Exactly solvable pieces for the spin-1/2 Heisenberg model on the line graph of the prismatic pentagonal lattice, J = (1, 1, 1/2, 1/3, 1/4)

Spins 1/2 sit on the infinite line graph of the prismatic pentagonal lattice (a site on each of its bonds, with two sites joined if those bonds meet). Its 2D cell has five sites (A, B1, B2, C1, C2), and C1(−1,1) is C1 shifted by (−1,1) cells. Each cell's twelve bonds form five symmetry classes:
class 1, J₁ = 1: B1–C1(−1,1), B1–C2(0,1), B2–C1, B2–C2 (making chains)
class 2, J₂ = 1: C1–C2, C1–C2(1,0) (making chains)
class 3, J₃ = 1/2: A–B1, A–B1(−1,0), A–B2, A–B2(−1,0) (making one-dimensional strands)
class 4, J₄ = 1/3: B1–B2 (making dimers)
class 5, J₅ = 1/4: A–A(1,0) (making chains)
H = Σ J Sᵢ·Sⱼ counts each bond once, with ħ = 1. Bound the ground-state energy per site, e.

Decimal bounds are rounded outwards (lower ones down, upper ones up). Gaps and percentages come from the printed numbers.

Let cₖ be the mean of ⟨S·S⟩ over class k. The classes have 4/5, 2/5, 4/5, 1/5 and 1/5 bonds per site, so e = (4/5)c₁ + (2/5)c₂ + (2/5)c₃ + (1/15)c₄ + (1/20)c₅. An operator inequality on a small piece, averaged over its symmetry copies, constrains c₁, c₂, c₃, c₄ and c₅ in any state. Minimizing e under such constraints gives a lower bound. A piece's sites are numbered as listed, and a sum of spins shares its letter with its quantum number.

Single bonds allow −3/4 ≤ c₁, c₂, c₃, c₄, c₅ ≤ 1/4, so e ≥ −103/80, with the optimum c = (−3/4, −3/4, −3/4, −3/4, −3/4).

Stars.
(a) On the four-arm star {A, B1, B2, A(1,0), A(−1,0)}, K = S₂+S₃+S₄+S₅ and T = S₁+K give S₁·K = (1/2)T(T+1) − (1/2)K(K+1) − 3/8, with minimum −3/2 at (K, T) = (2, 3/2) (next −1 at (1, 1/2), then 0 at (0, 1/2)). Its bonds 1–2, 1–3 (class 3) and 1–4, 1–5 (class 5) give 2c₃ + 2c₅ ≥ −3/2, which the last optimum's −3 violates.
(b) The four-arm star {B1, A, A(1,0), C2(0,1), C1(−1,1)} has the levels of (a). Its bonds 1–4, 1–5 (class 1) and 1–2, 1–3 (class 3) give 2c₁ + 2c₃ ≥ −3/2, which the last optimum's −3 violates.
(c) The four-arm star {C1, B2, C2, C2(1,0), B1(1,−1)} has the levels of (a). Its bonds 1–2, 1–5 (class 1) and 1–3, 1–4 (class 2) give 2c₁ + 2c₂ ≥ −3/2, which the last optimum's −3 violates.
(d) The four-arm star {B1, A, B2, C2(0,1), C1(−1,1)} has the levels of (a). Its bonds 1–4, 1–5 (class 1), 1–2 (class 3) and 1–3 (class 4) give 2c₁ + c₃ + c₄ ≥ −3/2, which the last optimum's −3 violates.
(e) On the five-arm star {B1, A, B2, A(1,0), C2(0,1), C1(−1,1)}, K = S₂+…+S₆ and T = S₁+K give S₁·K = (1/2)T(T+1) − (1/2)K(K+1) − 3/8, with minimum −7/4 at (K, T) = (5/2, 2) (next −5/4 at (3/2, 1), then −3/4 at (1/2, 0)). Its bonds 1–5, 1–6 (class 1), 1–2, 1–4 (class 3) and 1–3 (class 4) give 2c₁ + 2c₃ + c₄ ≥ −7/4, which the last optimum's −15/4 violates.
By (a), (b), (c), (d) and (e), e = (1/40)(2c₃ + 2c₅) + (2/15)(2c₁ + 2c₃) + (1/5)(2c₁ + 2c₂) + (1/20)(2c₁ + c₃ + c₄) + (1/60)(2c₁ + 2c₃ + c₄) ≥ −3/80 − 1/5 − 3/10 − 3/40 − 7/240 = −77/120, now at c = (−1/2, −1/4, −1/4, −1/4, −1/2).

Simplices.
(f) On the triangle {B2, C1, C2}, T = S₁+S₂+S₃ gives S₁·S₂ + S₁·S₃ + S₂·S₃ = (1/2)T(T+1) − 9/8, with minimum −3/4 at T = 1/2 (next 3/4 at 3/2). Its bonds 1–2, 1–3 (class 1) and 2–3 (class 2) give 2c₁ + c₂ ≥ −3/4, which the last optimum's −5/4 violates.
(g) The triangle {A, B2, A(1,0)} has the levels of (f). Its bonds 1–2, 2–3 (class 3) and 1–3 (class 5) give 2c₃ + c₅ ≥ −3/4, which the last optimum's −1 violates.
(h) The triangle {A, B1, B2} has the levels of (f). Its bonds 1–2, 1–3 (class 3) and 2–3 (class 4) give 2c₃ + c₄ ≥ −3/4, which the last optimum's −3/4 just meets.
The new optimum also rests on a piece of an earlier kind.
(i) The four-arm star {A, B1, B2, B1(−1,0), B2(−1,0)} has the levels of (a). Its four bonds of class 3 give 4c₃ ≥ −3/2, which the last optimum's −1 satisfies.
By (i), (f), (g) and (h), e = (1/24)(4c₃) + (2/5)(2c₁ + c₂) + (1/20)(2c₃ + c₅) + (1/15)(2c₃ + c₄) ≥ −1/16 − 3/10 − 3/80 − 1/20 = −9/20, now at c = (−3/8, 0, −3/8, 0, 0).

Complete multipartite pieces gain nothing, as c = (−3/8, 0, −3/8, 0, 0) still satisfies both inequalities kept for these pieces: 2c₃ + c₄ + c₅ ≥ −2, from equal weights on the square {A, B1, B2, A(1,0)} (opposite corners first); and 4c₃ ≥ −2, from equal weights on the square {A, A(1,0), B1, B2} (opposite corners first).

Pieces with weighted inner bonds.
(j) On the bow tie {A, B1, B2, B1(−1,0), B2(−1,0)}, K = S₂+S₃, L = S₄+S₅, M = K+L and T = S₁+M give 2S₁·M + S₄·S₅ + S₂·S₃ = T(T+1) − M(M+1) + (1/2)L(L+1) + (1/2)K(K+1) − 9/4, with minimum −5/2 at (K, L, M, T) = (0, 1, 1, 1/2) and (1, 1, 2, 3/2) (next −3/2 at (0, 0, 0, 1/2) and (1, 1, 1, 1/2)), up to swapping like groups of sites. Its bonds 1–2, 1–3, 1–4, 1–5 (class 3) and 2–3, 4–5 (class 4), counted with their weights, give 8c₃ + 2c₄ ≥ −5/2, which the last optimum's −3 violates.
(k) The bow tie {B1, A, A(1,0), C2(0,1), C1(−1,1)} has the levels of (j). Its bonds 1–4, 1–5 (class 1), 4–5 (class 2), 1–2, 1–3 (class 3) and 2–3 (class 5), counted with their weights, give 4c₁ + c₂ + 4c₃ + c₅ ≥ −5/2, which the last optimum's −3 violates.
(l) The bow tie {C1, B2, C2, C2(1,0), B1(1,−1)} has the levels of (j). Its bonds 1–2, 1–5, 2–3, 4–5 (class 1) and 1–3, 1–4 (class 2), counted with their weights, give 6c₁ + 4c₂ ≥ −5/2, which the last optimum's −9/4 satisfies.
(m) On the 6-site piece {B1, C2(0,1), C1(−1,1), A, B2, A(1,0)}, K = S₂+S₃, L = S₄+S₅+S₆, M = K+L and T = S₁+M give 6S₁·M + 2(S₄·S₅ + S₄·S₆ + S₅·S₆) + 3S₂·S₃ = 3T(T+1) − 3M(M+1) + L(L+1) + (3/2)K(K+1) − 27/4, with minimum −33/4 at (K, L, M, T) = (0, 1/2, 1/2, 0), (0, 3/2, 3/2, 1), (1, 1/2, 3/2, 1) and (1, 3/2, 5/2, 2) (next −21/4 at (1, 1/2, 1/2, 0) and (1, 3/2, 3/2, 1)). Its bonds 1–2, 1–3 (class 1), 2–3 (class 2), 1–4, 1–6, 4–5, 5–6 (class 3), 1–5 (class 4) and 4–6 (class 5), counted with their weights, give 12c₁ + 3c₂ + 16c₃ + 6c₄ + 2c₅ ≥ −33/4, which the last optimum's −21/2 violates.
By (f), (j), (k), (l) and (m), e = (31/240)(2c₁ + c₂) + (1/48)(8c₃ + 2c₄) + (1/24)(4c₁ + c₂ + 4c₃ + c₅) + (13/240)(6c₁ + 4c₂) + (1/240)(12c₁ + 3c₂ + 16c₃ + 6c₄ + 2c₅) ≥ −31/320 − 5/96 − 5/48 − 13/96 − 11/320 = −203/480, now at c = (−1/4, −1/4, −11/32, 1/8, 1/8).

Trial states give upper bounds.
Point the spins in a plane, with A at 0°, B1 at 180°, B2 at 180°, C1 at 60°, C2 at 300° in every cell. Then c₁ = (1/4)cos 120°, c₂ = (1/4)cos 120°, c₃ = (1/4)cos 180°, c₄ = (1/4)cos 0° and c₅ = (1/4)cos 0°, so e ≤ −53/240 < −0.2208.
Put B1 and B2 down and A, C1 and C2 up in every cell. Then 4 of 4, 0 of 2, 4 of 4, 0 of 1 and 0 of 1 bonds are antiparallel, so c = (−1/4, 1/4, −1/4, 1/4, 1/4) and e ≤ −41/240 < −0.1708.
On each antiparallel bond of class 1, with i up and j down, now apply exp(−2iθ SˣᵢSʸⱼ), and write s = sin θ, u = cos θ. These gates commute, and a partner of spin S shortens a site's mean spin by u^(2S). Summing 2S over a site's partners gives m = 0 (A) and 2 (B1, B2, C1, C2). With g = uᵐ⁻¹, a gated bond's ⟨S·S⟩ is multiplied by gᵢgⱼ + s(gᵢ + gⱼ), and any other's by u^(2S) for each partner that its ends don't share:
  c₁ = −(1/4)u² − (1/2)su
  c₂ = (1/4)u²
  c₃ = −(1/4)u²
  c₄ = (1/4)u⁴
  c₅ = 1/4
At s = 0.55, c ≈ (−0.40405, 0.17438, −0.17438, 0.12163, 0.25) and e ≤ −0.3026.
Or isolate the bond {A, A(1,0)} and the bonds {B1, C2(0,1)}, {B2, C1}, {B1(0,1), C2(0,2)} and {B2(0,1), C1(0,1)}, repeated by (2,0) and (1,−1). Rotation-averaged ground states make all other bonds vanish. So e ≤ (−3/16 − 4 × 3/4)/10 = −51/160 = −0.31875.

Each row keeps the pieces above it, except in the last column. Gaps run from the exact fractions above to the −51/160 of the product of pieces, relative to its magnitude.
pieces added | inequalities kept for these pieces (the strongest for each left side) | e ≥ | gap | e ≥ from these and single bonds
single bonds | 10 | −1.2875 | 304% | −1.2875
stars | 22 | −0.6417 | 101% | −0.6417
simplices | 4 | −0.4500 | 41% | −0.4709
complete multipartite pieces | 2 | −0.4500 | 41% | −1.1625
pieces with weighted inner bonds | 98 | −0.4230 | 33% | −0.4230
The last column also rests on:
  4c₁ + 2c₂ ≥ −3/2, from weights 1 (1–2, 1–3, 1–4, 1–5, 2–3, 4–5) on the bow tie {C1, B2, C2, C2(1,0), B1(1,−1)}
  for simplices, e = (1/12)(−c₅) + (2/5)(2c₁ + c₂) + (2/15)(2c₃ + c₅) + (1/15)(2c₃ + c₄) ≥ −1/48 − 3/10 − 1/10 − 1/20 = −113/240
  for complete multipartite pieces, e = (4/5)c₁ + (2/5)c₂ + (1/60)c₄ + (1/20)(2c₃ + c₄ + c₅) + (3/40)(4c₃) ≥ −3/5 − 3/10 − 1/80 − 1/10 − 3/20 = −93/80
  for pieces with weighted inner bonds, e = (31/480)(4c₁ + 2c₂) + (1/48)(8c₃ + 2c₄) + (1/24)(4c₁ + c₂ + 4c₃ + c₅) + (13/240)(6c₁ + 4c₂) + (1/240)(12c₁ + 3c₂ + 16c₃ + 6c₄ + 2c₅) ≥ −31/320 − 5/96 − 5/48 − 13/96 − 11/320 = −203/480
Of the inequalities kept in all rows together, 110 aren't printed above, as no bound in the table needs them.

So −0.4230 ≤ e ≤ −0.3187. The product of pieces, with c = (−3/8, 0, 0, 0, −3/8), leaves slack 0 in (f), 5/2 in (j), 5/8 in (k), 1/4 in (l) and 3 in (m). Multiplied by 31/240, 1/48, 1/24, 13/240 and 1/240, that is 0%, 50%, 25%, 13% and 12% of the gap of 5/48. With e ≤ −51/160, single bonds and the lettered inequalities force −0.500 ≤ c₁ ≤ 0.144; −0.375 ≤ c₃ ≤ 0.172.

Varying J₅ alone also uses:
  2c₅ ≥ −1, from equal weights on the two-arm star {A, A(1,0), A(−1,0)}
  16c₃ + 2c₄ + 6c₅ ≥ −9/2, from weights 3 (1–2, 1–3, 1–4, 1–5, 1–6, 1–7) and 1 (2–3, 2–4, 3–4, 5–6, 5–7, 6–7) on the 7-site piece {A, B1, B2, A(1,0), A(−1,0), B1(−1,0), B2(−1,0)}
The bound is then a broken line:
J₅ | optimal c | e ≥
0 to 1/6 | (−1/4, −1/4, −3/8, 1/4, 1/4) | −13/30 + (1/20)J₅
1/6 to 2/3 | (−1/4, −1/4, −11/32, 1/8, 1/8) | −103/240 + (1/40)J₅
2/3 to 2 | (−1/4, −1/4, −1/32, −1/2, −1/2) | −83/240 − (1/10)J₅